Three spin-½ fermions on a ring with a barrier

Three spin-½ fermions (ħ = m = 1) move in the continuum on a ring of circumference 12, with −6 ≤ x ≤ 6, in the potential v(x) = 0.5χ[−0.25, 0.25], where χ is 1 on its interval and 0 elsewhere. They have the Gaussian repulsion w(r) = exp(−4r²) along the chord r = (12/π)|sin(πΔx/12)|. E is the lowest doublet without flux. What does a flux Φ of half a quantum do?

Bounds, including those on one-particle levels, are rounded outwards (lower ones down, upper ones up). Gaps come from the printed numbers.

The lowest one-particle levels are:
Φ | orbital | free wavenumber | energy to first order in v | certified at least
0 | 1 | 0 | 0 + 0.0208 | 0.0139
0 | 2, 3 | ±(1/6)π | 0.1371 + 0.0208 ± 0.0206 | 0.1373, 0.1753
0 | 4, 5 | ±(1/3)π | 0.5483 + 0.0208 ± 0.0199 | 0.5492, 0.5892
½ | 1, 2 | ±(1/12)π | 0.0343 + 0.0208 ± 0.0208 | 0.0343, 0.0666
½ | 3, 4 | ±(1/4)π | 0.3084 + 0.0208 ± 0.0203 | 0.3089, 0.3487
Dropping w gives E ≥ 2 × 0.0139 + 0.1373 = 0.1651.

A preliminary trial state gives E ≤ 0.28. Bazley's inequality w ≥ P[P(w + c)⁻¹P]⁻¹P − c holds for any projection P and shift c > 0. If P keeps the orbital products with energy under the cutoff 0.28 + 3c, all others stay at or above 0.28, and a finite matrix gives the bound. Projected singly, the pairs in the orbitals (1,1,2), even or odd under exchange, would trade means for harmonic means:
pair | number | ⟨w⟩ | 1/⟨1/(w + 0.15)⟩ − 0.15
(1,1) even | 1 | 0.081 | 0.020
(1,2) odd | 1.5 | 0.0766 − 0.0754 ≈ 0.0012 | 0.0005
(1,2) even | 0.5 | 0.0766 + 0.0754 ≈ 0.1520 | 0.0411
First order is about 0.1651 + 0.081 + 1.5 × 0.0012 + 0.5 × 0.1520 ≈ 0.324. The cutoff 0.73 keeps twelve doublets and gives 0.209. The best trial state's main configurations in the first eight orbitals have these uncertified weights.
orbitals | energy | in that matrix's lowest state | in the best trial state
(1,1,2) | 2 × 0.0139 + 0.1373 = 0.1651 | 0.9940 | 0.9244
(2,3,3) | 0.1373 + 2 × 0.1753 = 0.4879 | 0.0042 | 0.0329
(1,2,3) | 0.0139 + 0.1373 + 0.1753 = 0.3265 | 0.0017 | 0.0115
(1,2,5) | 0.0139 + 0.1373 + 0.5892 = 0.7404 | left out | 0.0112
(1,3,4) | 0.0139 + 0.1753 + 0.5492 = 0.7384 | left out | 0.0110
(2,4,4) | 0.1373 + 2 × 0.5492 = 1.2357 | left out | 0.0023
(2,5,5) | 0.1373 + 2 × 0.5892 = 1.3157 | left out | 0.0018
all others | – | 0.0001 | 0.0049

Rayleigh–Ritz gives upper bounds, and gaps are relative to w's effect, 0.110.
c | cutoff | states | lower | upper | gap | time
0.15 | 0.73 | 12 | 0.209 | 0.307 | 89% | 0.11 s
0.3 | 1.18 | 29 | 0.231 | 0.288 | 52% | 0.10 s
0.7 | 2.38 | 90 | 0.255 | 0.280 | 23% | 0.12 s
1.5 | 4.78 | 279 | 0.2686 | 0.2757 | 6.5% | 0.22 s
3 | 9.28 | 771 | 0.2728 | 0.2747 | 1.7% | 0.93 s
At the fixed cutoff 4.78, c = 0.075 gives 0.2316, c = 0.75 gives 0.2635, c = 1.5 gives 0.2686 and c = 1.65 gives only the omitted states' 4.78 − 3 × 1.65 = −0.17. Altogether 0.2728 ≤ E ≤ 0.2747.

The same method encloses the other states.
state | bound without w | main orbitals and weight | lower | upper | minus E
lowest quartet at Φ = 0 | 0.3265 | (1,2,3), over 99% | 0.333735 | 0.333789 | [0.059035, 0.060989]
lowest doublet at Φ = ½ | 0.1352 | (1,1,2), 92% | 0.2429 | 0.2447 | [−0.0318, −0.0281]
lowest quartet at Φ = ½ | 0.4098 | (1,2,3), over 99% | 0.416652 | 0.416702 | [0.141952, 0.143902]
The flux lowers the ground state by between 0.0281 and 0.0318. The ground state is a doublet at both fluxes.

Other repulsions give:
w | ground state at Φ = 0 | at Φ = ½ | shift
0.1 exp(−4r²) | doublet [0.18035, 0.18047] | doublet [0.15051, 0.15063] | [−0.02996, −0.02972]
0.25 exp(−4r²) | doublet [0.20074, 0.20132] | doublet [0.17095, 0.17154] | [−0.03037, −0.02920]
0.5 exp(−4r²) | doublet [0.2292, 0.2311] | doublet [0.1994, 0.2013] | [−0.0317, −0.0279]
1.5 exp(−4r²) | doublet [0.2991, 0.3052] | doublet [0.2688, 0.2749] | [−0.0364, −0.0242]